Barta bounds for the 4pπ level of ClNa²⁷⁺ at R = 0.4

An electron in ℝ³ has H = −½Δ − 17/r_A − 11/r_B in atomic units, with A and B fixed 0.4 apart. With ξ = (r_A+r_B)/0.4 and η = (r_B−r_A)/0.4, 4pπ is ρe^(iφ)f(ξ)g(η), in cylindrical ρ and φ, where f has 2 nodes and g has no node. We enclose its energy E without any integral.

Bounds are rounded outwards (lower ones down, upper ones up). Gaps come from the printed bounds.

For E = −(25/2)p², 2r_Ar_B(H−E) acts on fg as the sum of
X = −(ξ²−1)∂² − 4ξ∂ + p²(ξ²−1) − 11.2ξ and Y = −(1−η²)∂² + 4η∂ + p²(1−η²) − 2.4η.
X's third eigenvalue α and Y's lowest β grow with p and cancel at 4pπ, so α + β ≥ 0 at some p proves E ≥ −(25/2)p². Barta's inequality, applied between the nodes, keeps them within the ranges of Xf/f and Yg/g for trial functions with the right numbers of nodes. These ratios have poles unless Xf and Yg vanish at the nodes.

From below, take p = 1.2487, t = (ξ−1)/(ξ+1) in [0,1), and f = (ξ+1)^(2.4847) e^(−1.2487ξ)h(t). Then Xf/f has the term (2.4974×4.4847 − 11.2)ξ ≥ 0.00008978, and the rest is −11.1747 − 8.6584t − [t(1−t)²h″ + (2 − 2.0254t − 4.9694t²)h′]/h. Put h = (t−0.28693)(t−0.56936)exp(∫v dt) with v = ℓ + (t−0.28693)(t−0.56936)(0.0007), where ℓ ≈ 0.0828 − 0.0091t has the least degree that makes Xf vanish at 0.28693 and 0.56936. That makes the rest
−0.8576 + 0.0053t − 0.0078t² − 0.0014t³ + 0.0013t⁴ − 0.0002t⁵ + (1×10⁻⁵)t⁶ − (5×10⁻⁷)t⁷,
whose turning and end values are −0.8576 at t = 0, −0.8567 at 0.32 and −0.8604 at 1. Adding the ξ term's 0.00008978, α ≥ −0.861.
Put g = exp(∫v dη) with v = 0.6285 + 0.2442η. Then Yg/g = 1.5593 − 2.4η − 1.5593η² − (1−η²)(0.6392 + 0.3070η + 0.0596η²) + 4η(0.6285 + 0.2442η)
= 0.9200 − 0.1930η − 0.0029η² + 0.3070η³ + 0.0596η⁴,
whose turning and end values are 0.8628 at η = −1, 0.9812 at −0.49, 0.8630 at 0.44 and 1.0908 at 1. So β ≥ 0.862, α + β ≥ 0.001, and E ≥ −(25/2)(1.2487)² ≥ −19.491. Here and below, coefficients are shown rounded, but each step and value uses the exact ones.

From above, take p = 1.24, and f = (ξ+1)^(2.51) e^(−1.24ξ)h(t). Then Xf/f has the term (2.48×4.51 − 11.2)ξ ≤ −0.0152, and the rest is −11.2448 − 8.8101t − [t(1−t)²h″ + (2 − 1.94t − 5.02t²)h′]/h. Put h = (t−0.291)(t−0.573)exp(∫v dt) with v ≈ 0.0949 − 0.0079t, which makes Xf vanish at 0.291 and 0.573. That makes the rest
−1.0713 + 0.0349t + 0.0352t² − 0.0122t³ + 0.0016t⁴ − (6×10⁻⁵)t⁵,
which runs from −1.0713 at t = 0 to −1.0119 at 1. Adding the ξ term's −0.0152, α ≤ −1.027.
Put g = exp(∫v dη) with v = 0.66 + 0.17η. Then Yg/g = 1.5376 − 2.4η − 1.5376η² − (1−η²)(0.6056 + 0.2244η + 0.0289η²) + 4η(0.66 + 0.17η)
= 0.932 + 0.0156η − 0.2809η² + 0.2244η³ + 0.0289η⁴,
whose turning and end values are 0.4400 at η = −1, 0.9322 at 0.03, 0.8891 at 0.71 and 0.9200 at 1. So β ≤ 0.933, α + β ≤ −0.094, and E ≤ −(25/2)(1.24)² ≤ −19.22.

At p = 1.2487, α's floor −0.861 becomes −1.88 with the node 0.28693 at 0.27693, −4.96 with the node 0.28693 at 0.29693, −9.79 with the node 0.56936 at 0.55936, −2.45 with the node 0.56936 at 0.57936 and −0.862 without the coefficient 0.0007. At p = 1.2487, β's floor 0.862 becomes −1.43 without the coefficient 0.6285 and −0.12 without the coefficient 0.2442. Without (ξ+1)^(2.4847), Xf/f would fall like −6.2052ξ and give no bound.

Tuning p, the nodes and the polynomials in the two exponents, of the listed degrees in t and η, gives these bounds on E. It starts from a fit to the finite-difference results below. The slack is how far the floors lie under α and β at the true p.
degrees | lower | upper | gap/(−E) | slack under α, β | time
2, 0 | −23.6 | −17.7 | 30% | 0.0002, 3 | 60 ms
2, 1 | −20.5 | −19.2 | 6.7% | 0.0002, 0.9 | 70 ms
3, 2 | −19.485 | −19.395 | 0.46% | 2×10⁻⁶, 0.05 | 70 ms
3, 3 | −19.4336 | −19.4303 | 0.017% | 2×10⁻⁶, 0.002 | 60 ms
4, 4 | −19.4319 | −19.4308 | 0.0057% | <10⁻⁶, 0.0004 | 70 ms
5, 6 | −19.4314595 | −19.4314542 | 2.7×10⁻⁵% | <10⁻⁶, 3×10⁻⁶ | 80 ms

Finite differences, uncertified, give E ≈ −19.4315 and α = −β ≈ −0.9092, with f vanishing at t ≈ 0.288 and 0.570. At degree 2, the best Yg/g touches its floor at −1.00 (weight 0.12) and 0.44 (weight 0.88), the weights being the Lagrange multipliers of the search for the highest floor. As a distribution these have ⟨η⟩ = 0.27 and ⟨η²⟩ = 0.29, against the true 0.26 and 0.25.